Temple's inequality by Wick ordering in two dimensions

(a) A particle in two dimensions has H = −∇² + V with V = x⁴/4 + x²y²/10 + y⁴ (ħ²/2m = 1). E₀ is its lowest energy. Enclose E₀ from the mean and variance of H in a Gaussian.
(b) As in (a), with V = x⁴/4 + 2x²y² + y⁴.

Bounds are rounded outwards (lower ones down, upper ones up), and energy variances are rounded up. Gaps and percentages come from the rounded numbers as printed.

(a) The ground state is unchanged by every reversal of coordinates that keeps V; let E₁ be the next such level. With V₀ = x² + y²,
  V − V₀ = (1/4)(x² + y²/5 − 2)² + (99/100)(y² − 40/99)² − 115/99
V₀'s first such excited state is the one that grows as x² times its Gaussian, at 1 + 1 + 2 + 2 = 6, so E₁ ≥ 6 − 115/99 > 24/5 = ρ. If E₁ ≥ ρ, then (H − E₀)(H − ρ) ≥ 0, so a state of mean energy η < ρ and variance σ² gives Temple's bounds η − σ²/(ρ − η) ≤ E₀ ≤ η.

If a Gaussian φ² gives x the variance α, the Wick powers :x²: = x² − α, :x³: = x³ − 3αx and :x⁴: = x⁴ − 6αx² + 3α² are orthogonal, with ⟨(:xⁿ:)²⟩ = n!αⁿ. Mixed powers are their products. In them, the constant term of Hφ/φ is η and the rest gives σ².

Take φ = e^(−x²/2 − y²), with variances (1/2, 1/4). Then
  Hφ/φ = x⁴/4 + x²y²/10 + y⁴ − x² − 4y² + 3
    = (1/4):x⁴: + (1/10):x²y²: + :y⁴: − (9/40):x²: − (49/20):y²: + 151/80
  σ² = (1/4)²(3/2) + (1/10)²(1/16) + (3/32) + (9/40)²(1/2) + (49/20)²(1/8) ≤ 0.964
with 78% of that from :y²:. So η = 151/80 and E₀ ≥ 151/80 − 0.964/(24/5 − 151/80) > 1.556.

Take φ = e^(−x²/2 − 3y²/4), with variances (1/2, 1/3). Then
  Hφ/φ = x⁴/4 + x²y²/10 + y⁴ − x² − 9y²/4 + 5/2
    = (1/4):x⁴: + (1/10):x²y²: + :y⁴: − (13/60):x²: − (1/5):y²: + 143/80
  σ² = (1/4)²(3/2) + (1/10)²(1/9) + (8/27) + (13/60)²(1/2) + (1/5)²(2/9) ≤ 0.424
with 70% of that from :y⁴:. So η = 143/80 and E₀ ≥ 143/80 − 0.424/(24/5 − 143/80) > 1.646.

So 1.646 ≤ E₀ ≤ 1.788, a gap of 8.1% of the zero-point energy. Numerically (uncertified) E₀ ≈ 1.7488. On the same scale the lower bounds 1.556 and 1.646 miss it by 11% and 5.9%, and the upper bounds 1.888 and 1.788 by 8.0% and 2.2%.

(b) With V₀ = x² + 9y²/4,
  V − V₀ = (1/4)(x² + y² − 2)² + (3/4)(y² − 5/6)² + 3x²y²/2 − 73/48
V₀'s first such excited state is the one that grows as x² times its Gaussian, at 1 + 3/2 + 2 + 2 = 13/2, so E₁ ≥ 13/2 − 73/48 > 49/10 = ρ.

Take φ = e^(−x²/2 − y²), with variances (1/2, 1/4). Then
  Hφ/φ = x⁴/4 + 2x²y² + y⁴ − x² − 4y² + 3
    = (1/4):x⁴: + 2:x²y²: + :y⁴: + (1/4):x²: − (3/2):y²: + 17/8
  σ² = (1/4)²(3/2) + 2²(1/16) + (3/32) + (1/4)²(1/2) + (3/2)²(1/8) ≤ 0.75
with 38% of that from :y²:. So η = 17/8 and E₀ ≥ 17/8 − 0.75/(49/10 − 17/8) = 549/296 > 1.854.

Take φ = e^(−5x²/8 − 7y²/8), with variances (2/5, 2/7). Then
  Hφ/φ = x⁴/4 + 2x²y² + y⁴ − 25x²/16 − 49y²/16 + 3
    = (1/4):x⁴: + 2:x²y²: + :y⁴: − (219/560):x²: − (307/560):y²: + 5129/2450
  σ² = (1/4)²(384/625) + 2²(64/1225) + (384/2401) + (219/560)²(8/25) + (307/560)²(8/49) ≤ 0.506
with 41% of that from :x²y²:. So η = 5129/2450 and E₀ ≥ 5129/2450 − 0.506/(49/10 − 5129/2450) > 1.913.

So 1.913 ≤ E₀ ≤ 2.094, a gap of 8.8% of the zero-point energy. Numerically (uncertified) E₀ ≈ 2.0457. On the same scale the lower bounds 1.854 and 1.913 miss it by 9.4% and 6.5%, and the upper bounds 2.125 and 2.094 by 3.9% and 2.4%.